Model of an ion on its second red and first blue sidebands with a Stark term: lowest level of a sector

A doublet (σz = ±1, σ₊ = σ₋† = |↑⟩⟨↓|) couples to an untruncated oscillator a. In units of a's quantum,
H = a†a + 1.5σz + 0.5σz a†a + 0.3(a²σ₊ + a†²σ₋) + 0.4(a†σ₊ + aσ₋).
Enclose the lowest energy E among the states that H connects to |0,↑⟩ (no quanta).

Bounds are rounded outwards (lower ones down, upper ones up). Gaps, misses and percentage errors come from the printed numbers.

aσ₋ annihilates |0,↑⟩, and a†²σ₋ and a†σ₊ alternately generate |0,↑⟩, |2,↓⟩, |3,↑⟩, |5,↓⟩, |6,↑⟩, …. In this chain d(n) = ⟨n|H|n⟩ and β(n) = ⟨n−1|H|n⟩², counting sites from 0.
|3j,↑⟩: d(2j) = 3j + 1.5 + 0.5(3j) = 4.5j + 1.5, β(2j) = 0.16(3j).
|3j+2,↓⟩: d(2j+1) = (3j+2) − 1.5 − 0.5(3j+2) = 1.5j − 0.5, β(2j+1) = 0.09(3j+2)(3j+1).
Thus d = 1.5, −0.5, 6, 1, 10.5, 2.5, 15, 4, … and β = 0, 0.18, 0.48, 1.8, 0.96, 5.04, 1.44, 9.9, ….

For any weight q > 0, a link can lower the energy by at most qψ(n)² + (β/q)ψ(n−1)², by a completed square. So H ≥ diag R, with R(n) = d(n) − q(n) − β(n+1)/q(n+1) and q(0) = 0. The weights q(2j) = 0.64(3j) and q(2j+1) = 0.12(3j+2) give
R(2j) = 4.5j + 1.5 − 0.64(3j) − 0.75(3j+1) = 0.33j + 0.75,
R(2j+1) = 1.5j − 0.5 − 0.12(3j+2) − 0.25 = 1.14j − 0.99.
So R = 0.75, −0.99, 1.08, 0.15, 1.41, … and E ≥ R(1) = −0.99.

Now keep sites 0 to 4 exact. For the tail, q(2j) = 3j and q(2j+1) = 0.25(3j+2) give
R(2j) = 4.5j + 1.5 − 3j − 0.36(3j+1) = 0.42j + 1.14,
R(2j+1) = 1.5j − 0.5 − 0.25(3j+2) − 0.16 = 0.75j − 1.16.
Beyond site 4, R(n) ≥ R(5) = 0.34 ≥ x = −0.6701, so there the pivots of H − x, eliminated inwards by p(n) = d(n) − x − β(n+1)/p(n+1), are at least q(n). From q(5) = 2, rounding down:
p(4): 11.1701 − 5.04/2 → 8.6501
p(3): 1.6701 − 0.96/8.6501 → 1.5591
p(2): 6.6701 − 1.8/1.5591 → 5.5155
p(1): 0.1701 − 0.48/5.5155 → 0.083
p(0): 2.1701 − 0.18/0.083 → 0.0014
All are positive, so E ≥ −0.6701. The state ψ = (39, −200, 25, −21, 2) has Σψ² = 42591 and Σdψ² = 2281.5 − 20000 + 3750 + 441 + 42 = −13485.5, and the links subtract 2(7800√0.18 + 5000√0.48 + 525√1.8 + 42√0.96) ≥ 15037.7, so ⟨H⟩ ≤ (−13485.5 − 15037.7)/42591 ≤ −0.6697.

The coupling lowers the level by S = d(1) − E ≈ 0.170. Each row is a separate certificate, whose pivots keep more digits than the worked ones.
last site kept | lower (pivots) | upper (chain cut there) | gap/S | time
1 | −0.75 | −0.58 | 1.0 | 3 ms
2 | −0.675 | −0.655 | 0.12 | 3 ms
3 | −0.6706 | −0.6688 | 0.011 | 3 ms
4 | −0.66998 | −0.66970 | 0.0016 | 4 ms
6 | −0.6698692 | −0.6698675 | 1.0e-5 | 4 ms
7 | −0.669868417 | −0.669868380 | 2.2e-7 | 5 ms

The bound −0.99 misses by 188% of S, of which 33% is ⟨R⟩ − R(1) and 67% the dropped squares. Uncertified, ⟨a†a⟩ ≈ 1.98 and ⟨σz⟩ ≈ −0.898.

Second-order perturbation theory about site 1 gives −0.5 − 0.18/2 − 0.48/6.5 ≈ −0.66385, which is too high by 3.5% of S.

With the couplings scaled by λ, new round weights, and the miss and S taken from each row's upper bound:
λ | bound from the least R | E | its miss/S
0.25 | −0.5305 | [−0.5103, −0.5102] | 199%
0.5 | −0.6225 | [−0.5413, −0.5412] | 197%
1.5 | −1.550 | [−0.912, −0.911] | 155%
2 | −2.500 | [−1.377, −1.376] | 128%